An undecomino in the magnetic field B = 2

■ · · ■ ·
■ ■ ■ ■ ■
■ ■ ■ ■ ·

These unit squares have the origin at the picture's lower left corner. Bound the lowest eigenvalue λ₁ of the continuum (−i∇ − A)², with curl A = B and hard walls.

Bounds, including that on |A|, are rounded outwards (lower ones down, upper ones up). Percentages come from the printed bounds.

The flux is 2×11/2π = 3.50 quanta. Take A = B(−0.6y + 0.9, 0.4x − 0.8).

hull corner | A/B | squared
(0, 3) | (−0.9, −0.8) | 1.45
(0, 0) | (0.9, −0.8) | 1.45
(4, 0) | (0.9, 0.8) | 1.45
(5, 1) | (0.3, 1.2) | 1.53
(5, 2) | (−0.3, 1.2) | 1.53
(4, 3) | (−0.9, 0.8) | 1.45

So |A| ≤ 1.24B, and by the triangle inequality no √λₙ moves faster than 1.24 per unit of B. If the bound so carried for level n exceeds Ritz value n − 1, Lehmann–Goerisch restores tight lower bounds below n. Each step thus spends at least one level. At B = 0, where Lehmann–Goerisch starts the chain from Liu's bound on a higher level, 2.9662 ≤ λ₁ ≤ 2.9664. Each row carries one bound to the next field, checks it against the Ritz value below it, and encloses λ₁ there.

at the old B | new B | carried bound | Ritz | λ₁
λ₂₅ ≥ 39.11 | 0.02 | (√39.11 − 0.0248)² ≥ 38.80 | λ₂₄ ≤ 37.83 | 2.966 to 2.967
λ₂₄ ≥ 37.53 | 0.08 | (√37.53 − 0.0744)² ≥ 36.62 | λ₂₃ ≤ 35.79 | 2.966 to 2.968
λ₂₃ ≥ 35.52 | 0.1 | (√35.52 − 0.0248)² ≥ 35.22 | λ₂₂ ≤ 34.37 | 2.967 to 2.968
λ₂₂ ≥ 34.13 | 0.18 | (√34.13 − 0.0992)² ≥ 32.98 | λ₂₁ ≤ 32.61 | 2.969 to 2.970
λ₂₀ ≥ 31.73 | 0.34 | (√31.73 − 0.1984)² ≥ 29.53 | λ₁₉ ≤ 29.23 | 2.978 to 2.979
λ₁₉ ≥ 29.00 | 0.36 | (√29.00 − 0.0248)² ≥ 28.73 | λ₁₈ ≤ 28.29 | 2.980 to 2.981
λ₁₈ ≥ 28.13 | 0.5 | (√28.13 − 0.1736)² ≥ 26.31 | λ₁₇ ≤ 25.97 | 2.992 to 2.993
λ₁₇ ≥ 25.80 | 0.58 | (√25.80 − 0.0992)² ≥ 24.80 | λ₁₆ ≤ 24.64 | 3.002 to 3.003
λ₁₆ ≥ 24.40 | 0.64 | (√24.40 − 0.0744)² ≥ 23.67 | λ₁₅ ≤ 23.44 | 3.009 to 3.010
λ₁₃ ≥ 22.37 | 0.82 | (√22.37 − 0.2232)² ≥ 20.30 | λ₁₂ ≤ 20.17 | 3.037 to 3.038
λ₁₂ ≥ 20.14 | 1.04 | (√20.14 − 0.2728)² ≥ 17.76 | λ₁₁ ≤ 17.56 | 3.080 to 3.082
λ₁₁ ≥ 17.52 | 1.1 | (√17.52 − 0.0744)² ≥ 16.90 | λ₁₀ ≤ 16.68 | 3.094 to 3.095
λ₁₀ ≥ 16.65 | 1.22 | (√16.65 − 0.1488)² ≥ 15.45 | λ₉ ≤ 15.25 | 3.123 to 3.124
λ₉ ≥ 15.21 | 1.3 | (√15.21 − 0.0992)² ≥ 14.44 | λ₈ ≤ 14.28 | 3.144 to 3.145
λ₈ ≥ 14.16 | 1.44 | (√14.16 − 0.1736)² ≥ 12.88 | λ₇ ≤ 12.76 | 3.184 to 3.186
λ₇ ≥ 12.71 | 1.52 | (√12.71 − 0.0992)² ≥ 12.01 | λ₆ ≤ 11.80 | 3.209 to 3.210
λ₆ ≥ 11.76 | 1.64 | (√11.76 − 0.1488)² ≥ 10.76 | λ₅ ≤ 10.61 | 3.248 to 3.250
λ₅ ≥ 10.55 | 1.8 | (√10.55 − 0.1984)² ≥ 9.300 | λ₄ ≤ 9.057 | 3.305 to 3.306
λ₄ ≥ 9.016 | 2 | (√9.016 − 0.248)² ≥ 7.588 | λ₃ ≤ 6.679 | 3.38346 to 3.38372

After 19 steps with 1666 quintic functions (8.2 s), 3.38346 ≤ λ₁ ≤ 3.38372, a width of 0.062% of the magnetic shift, which is about 3.38372 − 2.9662 = 0.41752. Also 4.644 ≤ λ₂ ≤ 4.646 and 6.672 ≤ λ₃ ≤ 6.679. The Landau bound λ₁ ≥ B reaches 59% of λ₁, and the diamagnetic bound, which is the field-free 2.9662, reaches 88%. Uncertified, the field-free state has the position covariance C ≈ [0.619, 0.017; 0.017, 0.142], so its shift B² det C/tr C ≈ 0.460 in the best linear gauge is 1.10 times the true one.